Energy bounds for the spin-1 Heisenberg chain with period-doubling bonds

An infinite chain has spins Sₙ of length 1 (ħ = 1). A bond of type A adds Sₙ·Sₙ₊₁ to H, and one of type B adds −2 Sₙ·Sₙ₊₁. Each site adds 0.5 (Sᶻₙ)². The letters are those of the infinite word that A → AB, B → AA generates. Bound the ground-state energy per site, e.

Bounds are rounded outwards (lower ones down, upper ones up). Gaps come from the printed bounds.

The word begins ABAAABABABAAABAAABAAABAB. The letter counts transform by [[1, 2], [1, 0]], with leading eigenvalue 2, so A and B have frequencies 2/3 and 1/3. Counting longer words in the substituted ones gives theirs likewise. Share each term equally among the windows of three spins that hold it. H is the sum of the windows' operators, so e is at least the mean of their lowest levels.

bonds | frequency | operator | lowest level
AA | 1/3 | 0.5 S₁·S₂ + 0.5 S₂·S₃ + (1/6) (Sᶻ₁)² + (1/6) (Sᶻ₂)² + (1/6) (Sᶻ₃)² | −1.2678
AB | 1/3 | 0.5 S₁·S₂ − S₂·S₃ + (1/6) (Sᶻ₁)² + (1/6) (Sᶻ₂)² + (1/6) (Sᶻ₃)² | −1.5632
BA | 1/3 | −S₁·S₂ + 0.5 S₂·S₃ + (1/6) (Sᶻ₁)² + (1/6) (Sᶻ₂)² + (1/6) (Sᶻ₃)² | −1.5632

So e ≥ −1.4648.

On four spins equal shares give −1.4216. Shares may depend on the word, if they still add up along the chain. These optimized and rounded ones do better:

bonds | frequency | operator | lowest level
AAA | 1/6 | 0.25 S₁·S₂ + 0.5 S₂·S₃ + 0.25 S₃·S₄ + 0.25 (Sᶻ₂)² + 0.25 (Sᶻ₃)² | −1.1964
AAB | 1/6 | 0.25 S₁·S₂ + 0.75 S₂·S₃ − S₃·S₄ + 0.25 (Sᶻ₂)² + 0.5 (Sᶻ₃)² | −2.0492
ABA | 1/3 | 0 | 0
BAA | 1/6 | −S₁·S₂ + 0.75 S₂·S₃ + 0.25 S₃·S₄ + 0.5 (Sᶻ₂)² + 0.25 (Sᶻ₃)² | −2.0492
BAB | 1/6 | −S₁·S₂ + S₂·S₃ − S₃·S₄ + 0.5 (Sᶻ₂)² + 0.5 (Sᶻ₃)² | −3.0059

So e ≥ −1.3835.

From above, cut the chain into blocks in symmetrized ground states, so that cut bonds average to zero. For example, open blocks have ground energies −1.414 for A, −1.702 for B, −3.485 for AAA, −3.939 for AAB, −4.139 for ABA and −4.553 for BAB. Optimized cuts give e ≤ −0.802 for blocks of up to 2 spins, −1.037 for 4, −1.123 for 6, −1.189 for 8 and −1.193 for 10. With up to six, the main blocks are BAAAB (33% of the spins), BABAB (17%) and AABAA (17%). After 10 substitutions A and B become blocks of 1024 and 1024 spins that tile the chain with the frequencies of A and B. On them, matrix-product states of bond dimension 16 have energies of at most −1328.91 and −1328.91, so the mean energy over the mean length gives e ≤ −1.297.

In the optimized lower bounds below, each window may pass to the next any operator on their common spins, which can beat the shares printed above. A gap is the distance to −1.297, as a fraction of that bound's depth below the infinite-temperature energy of 1/3.

spins | words | equal shares | gap | optimized | gap | time
3 | 3 | −1.4648 | 10% | −1.434 | 8.4% | 0.2 s
4 | 5 | −1.4216 | 7.6% | −1.378 | 5.0% | 0.8 s
5 | 6 | −1.387 | 5.5% | −1.337 | 2.5% | 8 s

Hence −1.337 ≤ e ≤ −1.297. The lower bound comes from the optimized windows of five spins in this table, by a separate certificate that is not printed.